10 repelling beads joined by 13 springs

Classical beads a to j move in three dimensions. Each of the springs ab, bc, bg, cd, ch, de, di, ef, ej, fg, fi, gh, hi has the energy r²/2, and each of the 45 pairs of beads adds 1/r, r being their distance. Springs can cross. Enclose the lowest energy E₀.

Bounds are rounded outwards (lower ones down, upper ones up), the best c down, and energies in other dimensions up. Gaps come from the printed bounds.

For any w > 0, 1/r ≥ m(w) − wr²/2 with m = (3/2)w^(1/3), and equality at w = 1/r³. Giving each pair a weight w leaves Σ m(w) plus a quadratic form in the positions, with the matrix Ω = L − L(w), where L is the springs' graph Laplacian and L(w) that of the weights. So Ω ⪰ 0 proves E₀ ≥ Σ m(w).

Equal weights. The degrees are 1, 3, 3, 3, 3, 3, 3, 3, 3, 1, and det(λ − L) = λ(λ − 2)²(λ − 4)(λ³ − 10λ² + 26λ − 10)(λ³ − 8λ² + 18λ − 10). Its lowest nonzero root, 0.46337, must cover the eigenvalue 10w of L(w), so w = 0.04633 (rounded down) and E₀ ≥ 24.24.

Paths. There are 13, 16, 11, 4, 1 pairs at graph distances D = 1, 2, 3, 4, 5. Try w = c/D³. By Cauchy–Schwarz a pair's r² is at most D times the sum of r² along a shortest path, so it loads each spring there by c/D², shared equally among such paths. The loads, divided by c, are
cd fg: 1 + 3/4 + (19/5)/9 + (3/2)/16 + (1/2)/25 = 2.286
bc bg de ef: 1 + 3/4 + (29/10)/9 + (3/2)/16 + (1/2)/25 = 2.186
ab ej: 1 + 2/4 + 3/9 + 2/16 + 1/25 = 1.9983
hi: 1 + 2/4 + (7/5)/9 + 1/16 = 1.7181
ch di fi gh: 1 + 2/4 + (8/5)/9 + (1/2)/16 = 1.709
Loads up to 1 keep Ω ⪰ 0, so c ≈ 0.437. The unrounded c gives m ≈ 1.1387, 0.5693, 0.3796, 0.2847, 0.2277 and E₀ ≥ 29.45. Testing Ω directly allows c = 0.5165, for 31.13.

Free weights. E is convex in the Gram matrix of the beads, so its minimum in 9 dimensions is easy to find, and its unrounded distances give the best w, here rounded down.
pairs | D | r | w | m
ab ej | 1 | 1.274 | 0.483 | 1.17690
bc bg de ef | 1 | 1.388 | 0.373 | 1.07976
cd fg | 1 | 1.488 | 0.303 | 1.00749
ch di fi gh | 1 | 1.186 | 0.599 | 1.26445
hi | 1 | 1.185 | 0.6 | 1.26515
ac ag dj fj | 2 | 2.544 | 0.0607 | 0.58950
bd bf ce eg | 2 | 2.694 | 0.0511 | 0.55663
bh ei | 2 | 1.802 | 0.17 | 0.83095
cg df | 2 | 1.565 | 0.261 | 0.95860
ci dh fh gi | 2 | 1.780 | 0.177 | 0.84220
ad af cj gj | 3 | 3.914 | 0.0166 | 0.38264
ah ij | 3 | 2.998 | 0.0371 | 0.50028
be | 3 | 3.582 | 0.0217 | 0.41839
bi eh | 3 | 2.738 | 0.0487 | 0.54777
cf dg | 3 | 2.159 | 0.0993 | 0.69461
ae bj | 4 | 4.788 | 0.00911 | 0.31328
ai hj | 4 | 4.004 | 0.0155 | 0.37400
aj | 5 | 5.945 | 0.00475 | 0.25215
Ω has the diagonal 0.296, 1.419, 1.059, 1.059, 1.419, 1.059, 1.059, 0.577, 0.577, 0.296, and exact elimination finds only the positive pivots 0.296, 0.516, 0.521, 0.309, 0.494, 0.278, 0.007, 0.02, 0.001. So E₀ ≥ 33.604. Weights of 14 digits (<0.01 s) give 33.621311, and with the best of 150 descents in 3D,
33.621311 ≤ E₀ ≤ 33.621312.

Relative to the upper bound, the gap is 28% with equal weights, 12% with paths, 7.4% with the best c and under 0.0001% with free weights. The relaxed optimum spans 3 dimensions (numerically), with Σx² = 27.0, 3.65, 2.45 along its principal axes. The best energies found in 1D (48.1618) and in 2D (34.1076) obey the same bound.